Sharing the kinetic energy among the terms of the potential −10/r + ln r in two dimensions

In the continuum in two dimensions, H = −∇² + V(r) (ħ = 1, mass ½), with V(r) = −10/r + ln r. Bound the lowest level E for |m| = 1, |m| = 2 and |m| = 4 by splitting H into two one-term problems. Errors, in brackets, are relative to the kinetic energy.

Bounds are rounded outwards (lower ones down, upper ones up), and the scaled levels ε are rounded down. Errors come from the printed numbers.

Give each term a share x of T = −∇². The lowest level of a sum is at least the sum of the lowest levels, which by scaling are 100ε/x for −10/r and [ε − ½ ln(1/x)] for ln r. Each ε is the level for coefficients of unit size. It depends on λ, where the centrifugal term is (λ² − ¼)/r². For −1/r, ε = −1/(1 + 2λ)². Validated node counts bound ε from below in the other cases. The best shares make ⟨T⟩ equal in the pieces' own ground states. Next, λ²/r² can have its own shares y, so that a piece's kinetic part is proportional to x(−d²/dr² − 1/(4r²)) + yλ²/r², and its own λ is λ√(y/x). The best y make the pieces agree on ⟨1/r²⟩ too. Moments are uncertified, as is a piece's slack, which is its energy in the true state minus its lowest level. Errors are measured from the middle of the true level's interval.

For |m| = 1, λ = 1, and the true level has −11.77501 < E < −11.77500, ⟨T⟩ ≈ 12.1 and ⟨1/r²⟩ ≈ 8.01. With ε = −1/9 and 1.38618, equal shares give −22.22 + 1.04, or E ≥ −21.2 (78%), and ⟨T⟩ ≈ 44.4 and 1.00. Shares 0.9586 and 0.0414 give −11.5910 − 0.2061, or E ≥ −11.798 (0.19%), with ⟨T⟩ ≈ 12.1 and 12.1, and ⟨1/r²⟩ ≈ 8.06 and 7.01. With both kinds of share:
term | x | y | own λ | ε | level | ⟨1/r²⟩ | share of slack
−10/r | 0.937 | 0.9695 | 1.0172 | −0.108607 | −11.59093 | 8.02 | 7%
ln r | 0.063 | 0.0305 | 0.69579 | 1.19221 | −0.19010 | 8.02 | 93%
This sums to E ≥ −11.7811 (0.050%), so y removes 73% of the error. The radial function r exp(−½r/b) has ⟨H⟩ ≈ 0.25/b² − 3.333333/b + 1.25612 + ln b. At b = 0.144 that is 12.05633 − 23.14815 − 0.68182, so E ≤ −11.7736 (0.012%).

For |m| = 2, λ = 2, and the true level has −3.73824 < E < −3.73823, ⟨T⟩ ≈ 4.95 and ⟨1/r²⟩ ≈ 0.980. With ε = −0.04 and 1.84437, equal shares give −8.000 + 1.498, or E ≥ −6.51 (56%), and ⟨T⟩ ≈ 16.0 and 1.00. Shares 0.899 and 0.101 give −4.4494 + 0.6981, or E ≥ −3.752 (0.28%), with ⟨T⟩ ≈ 4.95 and 4.95, and ⟨1/r²⟩ ≈ 0.990 and 0.911. With both kinds of share:
term | x | y | own λ | ε | level | ⟨1/r²⟩
−10/r | 0.84 | 0.9146 | 2.0869 | −0.0373572 | −4.44729 | 0.981
ln r | 0.16 | 0.0854 | 1.4612 | 1.62349 | 0.70720 | 0.980
This sums to E ≥ −3.7401 (0.038%), so y removes 86% of the error. The radial function r² exp(−½r/b) has ⟨H⟩ ≈ 0.25/b² − 2/b + 1.706118 + ln b. At b = 0.225 that is 4.93827 − 8.88889 + 0.21446, so E ≤ −3.7361 (0.043%).

For |m| = 4, λ = 4, and the true level has 0.0645797 < E < 0.0645798, ⟨T⟩ ≈ 2.11 and ⟨1/r²⟩ ≈ 0.116. With ε = −1/81 and 2.39627, equal shares give −2.469 + 2.050, or E ≥ −0.42 (23%), and ⟨T⟩ ≈ 4.94 and 1.00. Shares 0.764 and 0.236 give −1.61593 + 1.67431, or E ≥ 0.0583 (0.30%), with ⟨T⟩ ≈ 2.12 and 2.12, and ⟨1/r²⟩ ≈ 0.118 and 0.112. With both kinds of share:
term | x | y | own λ | ε | level | ⟨1/r²⟩
−10/r | 0.64 | 0.781 | 4.4187 | −0.0103333 | −1.614578 | 0.116
ln r | 0.36 | 0.219 | 3.1198 | 2.18959 | 1.678764 | 0.116
This sums to E ≥ 0.06418 (0.019%), so y removes 94% of the error. The radial function r⁴ exp(−½(r/b)^1.1) has ⟨H⟩ ≈ 0.4481506/b² − 1.48693845/b + 1.955698 + ln b. At b = 0.46 that is 2.1179140 − 3.2324749 + 1.1791692, so E ≤ 0.064609 (0.0014%).